The transverse-field Ising model on a 7-site fragment of the triangular lattice, at Γ = 3

With Pauli matrices on 7 sites, H = C − Γ Σ Xᵢ and C = Σ J ZᵢZⱼ over 10 bonds:
J = 1 on 1–2, 1–3, 2–3, 2–4, 3–4, 3–6, 3–7, 4–5, 4–7, 6–7
Bound the lowest energy E₀.

Bounds are rounded outwards (lower ones down, upper ones up), and the values g(b) are rounded down before they are summed. Errors come from the printed bounds.

C is least, −6, in 2 configurations, such as {1,4,6} down, which frustrates 2–3, 3–7. So −6 − 7×3 = −27 ≤ E₀ ≤ −21, the energy with every X = 1. Give each site half of its bonds' energy, of size at most ½Σ|J|. Xᵢ anticommutes with that, so E₀ ≥ −√(3² + 0.5²) − 2×√(3² + 1²) − 2×√(3² + 1.5²) − √(3² + 2²) − √(3² + 2.5²) ≥ −23.585.

No off-diagonal element is positive, so E₀ ≥ min Hψ/ψ over configurations, for any ψ > 0 (Barta). Take ψ = r^(C/2) with r = 0.864. If flipping site i raises C by 2bᵢ, then Hψ/ψ = Σ g(bᵢ) with g(b) = −b/2 − 3×0.864ᵇ, which is at least −3.945 at b = 5, −3.672 at 4, −3.435 at 3, −3.24 at 2, −3.092 at 1, −3 at 0, −2.973 at −1, −3.019 at −2, −3.152 at −3, −3.384 at −4, −3.731 at −5. The worst configuration at each value of C:
C | configurations | down spins of the worst | Hψ/ψ
−6 | 2 | {1,4,6} | g(4) + 2g(2) + 4g(1) ≥ −22.52
−4 | 18 | {1,3,4,6} | 2g(3) + g(2) + g(1) + 2g(0) + g(−1) ≥ −22.175
−2 | 36 | {1,4} | g(4) + g(2) + 2g(1) + 2g(−1) + g(−2) ≥ −22.061
0 | 30 | {3} | g(5) + 2g(0) + 3g(−1) + g(−2) ≥ −21.883
2 | 20 | {4} | g(4) + g(1) + 2g(−1) + 2g(−2) + g(−3) ≥ −21.9
4 | 14 | {2} | g(3) + g(0) + g(−1) + 2g(−2) + 2g(−3) ≥ −21.75
6 | 4 | {1} | g(2) + 2g(−1) + g(−2) + 2g(−3) + g(−4) ≥ −21.893
8 | 2 | {5} | g(1) + 3g(−2) + 2g(−3) + g(−5) ≥ −22.184
10 | 2 | {} | g(−1) + 2g(−2) + 2g(−3) + g(−4) + g(−5) ≥ −22.43
So Barta's bound is E₀ ≥ −22.52.

The eigenvector certifies −21.70947 ≤ E₀ ≤ −21.70946. It has mean X ≈ 0.97, and weight ≈ 0.041 on the 2 minima of C. Optimized Barta and Rayleigh bounds, with sizes counted after symmetry, and errors from that upper end relative to the 0.70946 that it gains below −21:
  log ψ ∝ C (1 parameter): −22.500 (111%) and −21.7021 (1.0%)
  a weight per bond (6 parameters): −22.217 (72%) and −21.7039 (0.78%)
  + ZᵢZⱼ at distance 2 (12 parameters): −21.759 (7.0%) and −21.70933 (0.018%)
  + all ZᵢZⱼ (13 parameters): −21.751 (5.9%) and −21.70940 (<0.01%)
  + any function of each bᵢ (19 parameters): −21.7162 (0.95%) and −21.70945 (<0.01%)
Minimizing ⟨H⟩ subject only to ⟨O†O⟩ ≥ 0 needs no enumeration. It gives −21.726 (2.3%; 44 moments) with O spanned by 1 and single Paulis, −21.726 (2.3%; 80 moments) with bond ZZ too and −21.70952 (<0.01%; 355 moments, 0.2 s) with all bond strings.

The two simple lower bounds at other fields, each retuned, with wC shared out among the sites and the rest bounded by C's minimum:
Γ | w | anticommutation ≥ | r | Barta ≥ | E₀ ≤
0.25 | 0.1 | −7.46 | 0.514 | −6.67 | −6.16
1 | 0.45 | −11.79 | 0.714 | −10.14 | −8.80
10 | 1 | −70.85 | 0.9528 | −70.52 | −70.23